Energy bounds for the spin-1 Ising–XX chain with bonds from the substitution A → AB, B → BBA

An infinite chain has spins Sₙ of length 1 (ħ = 1). A bond of type A adds 0.75 SᶻₙSᶻₙ₊₁ to H, and one of type B adds SˣₙSˣₙ₊₁ + SʸₙSʸₙ₊₁. The letters are those of the infinite word that A → AB, B → BBA generates. Bound the ground-state energy per site, e.

Bounds are rounded outwards (lower ones down, upper ones up). Gaps come from the printed bounds.

The word begins ABBBABBABBAABBBABBAABBBA. The letter counts transform by [[1, 1], [1, 2]], with leading eigenvalue (3 + √5)/2, so A and B have frequencies (3 − √5)/2 and (−1 + √5)/2. Counting longer words in the substituted ones gives theirs likewise. Share each term equally among the windows of three spins that hold it. H is the sum of the windows' operators, so e is at least the mean of their lowest levels.

bonds | frequency | operator | lowest level
AA | (5 − 2√5)/5 | 0.375 Sᶻ₁Sᶻ₂ + 0.375 Sᶻ₂Sᶻ₃ | −0.75
AB | (5 − √5)/10 | 0.375 Sᶻ₁Sᶻ₂ + 0.5 (Sˣ₂Sˣ₃ + Sʸ₂Sʸ₃) | −√41/8 ≈ −0.8004
BA | (5 − √5)/10 | 0.5 (Sˣ₁Sˣ₂ + Sʸ₁Sʸ₂) + 0.375 Sᶻ₂Sᶻ₃ | −√41/8 ≈ −0.8004
BB | (−5 + 3√5)/5 | 0.5 (Sˣ₁Sˣ₂ + Sʸ₁Sʸ₂) + 0.5 (Sˣ₂Sˣ₃ + Sʸ₂Sʸ₃) | −√6/2 ≈ −1.2247

So e ≥ −0.9401.

On four spins equal shares give −0.9053. Shares may depend on the word, if they still add up along the chain. These optimized and rounded ones do better:

bonds | frequency | operator | lowest level
AAB | (5 − 2√5)/5 | 0.5 Sᶻ₂Sᶻ₃ + 0.25 (Sˣ₃Sˣ₄ + Sʸ₃Sʸ₄) | −√6/4 ≈ −0.6124
ABA | (25 − 11√5)/10 | 0.25 Sᶻ₁Sᶻ₂ + 0.5 (Sˣ₂Sˣ₃ + Sʸ₂Sʸ₃) + 0.25 Sᶻ₃Sᶻ₄ | −√3/2 ≈ −0.8660
ABB | −2 + √5 | 0.25 Sᶻ₁Sᶻ₂ + 0.5 (Sˣ₂Sˣ₃ + Sʸ₂Sʸ₃) + 0.25 (Sˣ₃Sˣ₄ + Sʸ₃Sʸ₄) | −0.9739
BAA | (5 − 2√5)/5 | 0.25 (Sˣ₁Sˣ₂ + Sʸ₁Sʸ₂) + 0.5 Sᶻ₂Sᶻ₃ | −√6/4 ≈ −0.6124
BAB | (−5 + 3√5)/10 | 0.25 (Sˣ₁Sˣ₂ + Sʸ₁Sʸ₂) + 0.25 Sᶻ₂Sᶻ₃ + 0.25 (Sˣ₃Sˣ₄ + Sʸ₃Sʸ₄) | −0.7302
BBA | −2 + √5 | 0.25 (Sˣ₁Sˣ₂ + Sʸ₁Sʸ₂) + 0.5 (Sˣ₂Sˣ₃ + Sʸ₂Sʸ₃) + 0.25 Sᶻ₃Sᶻ₄ | −0.9739
BBB | (5 − 2√5)/5 | 0.25 (Sˣ₁Sˣ₂ + Sʸ₁Sʸ₂) + 0.5 (Sˣ₂Sˣ₃ + Sʸ₂Sʸ₃) + 0.25 (Sˣ₃Sˣ₄ + Sʸ₃Sʸ₄) | −1.1764

So e ≥ −0.8730.

On five spins equal shares give −0.8835. These optimized and rounded ones do better:

bonds | frequency | operator | lowest level
AABA | (25 − 11√5)/10 | 0 | 0
AABB | (−15 + 7√5)/10 | 0.65 Sᶻ₂Sᶻ₃ + 0.55 (Sˣ₃Sˣ₄ + Sʸ₃Sʸ₄) + 0.15 (Sˣ₄Sˣ₅ + Sʸ₄Sʸ₅) | −1.1534
ABAB | (25 − 11√5)/10 | 0.75 Sᶻ₁Sᶻ₂ + 0.95 (Sˣ₂Sˣ₃ + Sʸ₂Sʸ₃) + 0.4 Sᶻ₃Sᶻ₄ + 0.15 (Sˣ₄Sˣ₅ + Sʸ₄Sʸ₅) | −1.8517
ABBA | (−15 + 7√5)/5 | 0.1 Sᶻ₁Sᶻ₂ + 0.2 (Sˣ₂Sˣ₃ + Sʸ₂Sʸ₃) + 0.15 (Sˣ₃Sˣ₄ + Sʸ₃Sʸ₄) + 0.05 Sᶻ₄Sᶻ₅ | −0.4661
ABBB | (5 − 2√5)/5 | 0.1 Sᶻ₁Sᶻ₂ + 0.35 (Sˣ₂Sˣ₃ + Sʸ₂Sʸ₃) + 0.4 (Sˣ₃Sˣ₄ + Sʸ₃Sʸ₄) + 0.15 (Sˣ₄Sˣ₅ + Sʸ₄Sʸ₅) | −1.0745
BAAB | (5 − 2√5)/5 | 0 | 0
BABB | (−5 + 3√5)/10 | 0.05 (Sˣ₁Sˣ₂ + Sʸ₁Sʸ₂) + 0.25 Sᶻ₂Sᶻ₃ + 0.4 (Sˣ₃Sˣ₄ + Sʸ₃Sʸ₄) + 0.15 (Sˣ₄Sˣ₅ + Sʸ₄Sʸ₅) | −0.7868
BBAA | (5 − 2√5)/5 | 0.25 (Sˣ₁Sˣ₂ + Sʸ₁Sʸ₂) + 0.7 (Sˣ₂Sˣ₃ + Sʸ₂Sʸ₃) + 0.7 Sᶻ₃Sᶻ₄ | −1.4476
BBAB | (−15 + 7√5)/5 | 0.25 (Sˣ₁Sˣ₂ + Sʸ₁Sʸ₂) + 0.65 (Sˣ₂Sˣ₃ + Sʸ₂Sʸ₃) + 0.35 Sᶻ₃Sᶻ₄ + 0.15 (Sˣ₄Sˣ₅ + Sʸ₄Sʸ₅) | −1.3609
BBBA | (5 − 2√5)/5 | 0.1 (Sˣ₁Sˣ₂ + Sʸ₁Sʸ₂) + 0.2 (Sˣ₂Sˣ₃ + Sʸ₂Sʸ₃) + 0.15 (Sˣ₃Sˣ₄ + Sʸ₃Sʸ₄) + 0.05 Sᶻ₄Sᶻ₅ | −0.5372

So e ≥ −0.8458.

From above, cut the chain into blocks in symmetrized ground states, so that cut bonds average to zero. For example, open blocks have ground energies −0.750 for A, −1.414 for B, −2.351 for AAB, −2.062 for ABA, −2.684 for ABB, −2.879 for BAB and −3.575 for BBB. Optimized cuts give e ≤ −0.609 for blocks of up to 2 spins, −0.775 for 4, −0.785 for 6, −0.797 for 8 and −0.801 for 10. With up to six, the main blocks are BBAAB (24% of the spins), BBB (22%) and BBABB (21%). After 7 substitutions A and B become blocks of 610 and 987 spins that tile the chain with the frequencies of A and B. On them, matrix-product states of bond dimension 16 have energies of at most −495.61 and −803.15, so the mean energy over the mean length gives e ≤ −0.813.

In the optimized lower bounds below, each window may pass to the next any operator on their common spins, which can beat the shares printed above. A gap is the distance to −0.813, as a fraction of |e| ≈ 0.813.

spins | words | equal shares | gap | optimized | gap | time
3 | 4 | −0.9401 | 16% | −0.916 | 13% | 0.2 s
4 | 7 | −0.9053 | 11% | −0.842 | 3.6% | 1 s
5 | 10 | −0.8835 | 8.7% | −0.828 | 1.8% | 23 s

Hence −0.828 ≤ e ≤ −0.813. The lower bound comes from the optimized windows of five spins in this table, by a separate certificate that is not printed.